Gap of a valence-bond solid of spin 3

An infinite chain repeats the sites A, B, C, of spins 3, 3, 3. H = Σhᵢ has P(4) + P(5) + P(6) on AB, 4P(4) + 4P(5) + 4P(6) on BC and 4P(4) + 4P(5) + 4P(6) on CA, where P(J) projects two neighbours on total spin J. Bound the bulk gap Δ.

All bounds are rounded outwards (lower ones down, upper ones up). The percentage width comes from the printed bounds, as does the percentage after “at least”, which is rounded down.

The ground state Ω has n = 3, 3, 3 spin-½ singlets on AB, BC, CA, which caps J at 3, 3, 3, and is unique by the AKLT argument. With x = Sᵢ·Sᵢ₊₁:
AB: J = 0, 1, 2, 3, 4, 5, 6 has x = −12, −11, −9, −6, −2, 3, 9, so h = (x + 12)(x + 11)(x + 9)(x + 6)(2x² − 26x + 75)/340200
BC, CA: J = 0, 1, 2, 3, 4, 5, 6 has x = −12, −11, −9, −6, −2, 3, 9, so h = (x + 12)(x + 11)(x + 9)(x + 6)(2x² − 26x + 75)/85050

Upper bounds. The single mode ΣuᵢSᵢᶻΩ is orthogonal to Ω. Sᵢᶻ raises a bond's total spin J by at most 1, so the bond costs K|uᵢ − uᵢ₊₁|², with K the product of the top J's probability, the mean squared matrix element and the first penalty. Correlations are ⟨SᵢᶻSⱼᶻ⟩ = (Sᵢ+1)(Sⱼ+1)/3 times −n/(n+2) for each bond between.
bond | J: probability | squared element | K | −n/(n+2)
AB | 0: 1/7, 1: 12/35, 2: 12/35, 3: 6/35 | 3 → 4: 11/7 | 66/245 | −3/5
BC | 0: 1/7, 1: 12/35, 2: 12/35, 3: 6/35 | 3 → 4: 11/7 | 264/245 | −3/5
CA | 0: 1/7, 1: 12/35, 2: 12/35, 3: 6/35 | 3 → 4: 11/7 | 264/245 | −3/5
For uᵢ = (−1)ⁱ a cell has energy 2376/245 and squared norm 60, so Δ ≤ 198/1225. Multiplying uᵢ by 2, 2, −1 on A, B, C changes these to 1584/245 and 3060/49, so Δ ≤ 44/425. Optimizing a plane wave that alters Ω's matrix-product tensors on 1, 2 sites (36, 228 parameters, 0.2 s) gives Δ ≤ 0.1032, 0.0725 at a phase per cell of π. On 1 site, waves with Sᶻ = 0, 1, 2 give 0.1032, 0.1032, 0.365.

On three sites the penalized spins of the two bonds overlap by 6j symbols. The lowest sectors of h₁ + h₂ with several states in which both bonds can be penalized:
sites | total spin | bond spins | overlaps | least nonzero level
ABC | 2 | 4,5 × 4,5 | [[1/2,1/7], [1/7,1/42]] | 21609E⁴ − 216090E³ + 687911E² − 738430E + 245025 = 0, E = 0.6522
ABC | 3 | 4,5,6 × 4,5,6 | [[97/154,17√11/154,3√13/154], [17√11/154,3/28,√143/924], [3√13/154,√143/924,1/924]] | 0.2715
ABC | 4 | 4,5,6 × 4,5,6 | [[9/22,13√429/462,√195/66], [13√429/462,23/84,√55/132], [√195/66,√55/132,1/132]] | 0.05052
ABC | 5 | 4,5,6 × 4,5,6 | [[−23/154,2√11/11,3√10/22], [2√11/11,1/2,√110/66], [3√10/22,√110/66,1/33]] | (E − 5)(3969E⁴ − 39690E³ + 124263E² − 125190E + 36673) = 0, E = 0.5156
BCA | 2 | 4,5 × 4,5 | [[1/2,1/7], [1/7,1/42]] | (147E² − 868E + 1100)(147E² − 1484E + 3564) = 0, E = (62 − 4√34)/21
BCA | 3 | 4,5,6 × 4,5,6 | [[97/154,17√11/154,3√13/154], [17√11/154,3/28,√143/924], [3√13/154,√143/924,1/924]] | (3087E³ − 27930E² + 71764E − 37752)(3087E³ − 46158E² + 217588E − 329384) = 0, E = 0.7039
BCA | 4 | 4,5,6 × 4,5,6 | [[9/22,13√429/462,√195/66], [13√429/462,23/84,√55/132], [√195/66,√55/132,1/132]] | (441E³ − 4074E² + 9516E − 1144)(441E³ − 6510E² + 29004E − 40040) = 0, E = 0.1270
BCA | 5 | 4,5,6 × 4,5,6 | [[−23/154,2√11/11,3√10/22], [2√11/11,1/2,√110/66], [3√10/22,√110/66,1/33]] | (E − 8)(63E² − 348E + 364)(63E² − 660E + 1612) = 0, E = (58 − 4√51)/21
CAB has the same least levels as ABC.
Over all sectors, listed or not, the nonzero levels are at least 0.0505 on ABC and CAB; 0.127 on BCA. As H² ≥ Σ(hᵢ + hᵢ₊₁)² − Σhᵢ², and h² is at most its largest weight times h, H² ≥ γH holds with γ, set by BC, equal to 0.0505 + 0.127 − 4, which is not positive.

Lower bounds. Let εₘ be the least nonzero level of m consecutive terms with open ends. Terms more than 1 apart commute, so their products are ≥ 0, and ‖h‖ ≤ 4. Squaring the block and adding its translates, as Knabe did, then gives Δ ≥ (mεₘ − 4)/(m − 1), which no length below makes positive. More flexibly, a semidefinite program makes Σᵢⱼhᵢhⱼ/(m − |i − j|) − γΣhᵢ/m + Y⊗1 − 1⊗Y ≥ 0 on the block, where Y acts on the excited states of m − 1 terms, within each total spin. Over all translates Y cancels and only distant products are missing, so H² ≥ γH and Δ ≥ γ.
m | largest matrix | εₘ ≥ | its total spin and sites | unknowns in Y | γ | seconds
2 | 7 | 0.0505 | 4, ABC | 9 | fails (≈ −2.2) | 0.09
3 | 33 | 0.0421 | 1, CABC | 270 | fails (≈ −0.29) | 0.6
4 | 189 | 0.0634 | 4, BCABC | 8679 | 0.00994 | 135

What mattered at m = 4. Each version of that inequality is limited by a worst block state (uncertified), whose products at distance 0, 1, … add up to about the best γ, in units of its energy. With Y = 0 it has 19, 31, 31, 19% of its energy on successive terms (averaged over degenerate states), whereas Y forces equal shares, on average over where the block starts.
version | % of its energy in the leading parts of h | products by distance | γ
Y = 0 | BC(4): 29, CA(4): 29, BC(5): 14, CA(5): 14, the rest: 14 | 3.633, −4.907, 0.473, 0.005 | none
no products beyond distance 1 | AB(4): 20, BC(4): 20, CA(4): 20, BC(5): 13, the rest: 27 | 3.038, −3.687 | none
full | AB(4): 48, BC(4): 16, CA(4): 16, AB(5): 8, the rest: 12 | 2.3084, −2.6263, 0.3151, 0.0128 | 0.00994

So 0.00994 ≤ Δ ≤ 0.0725, a width of 86% of the upper bound. The bound from the best explicit u above is too high by at least 42%.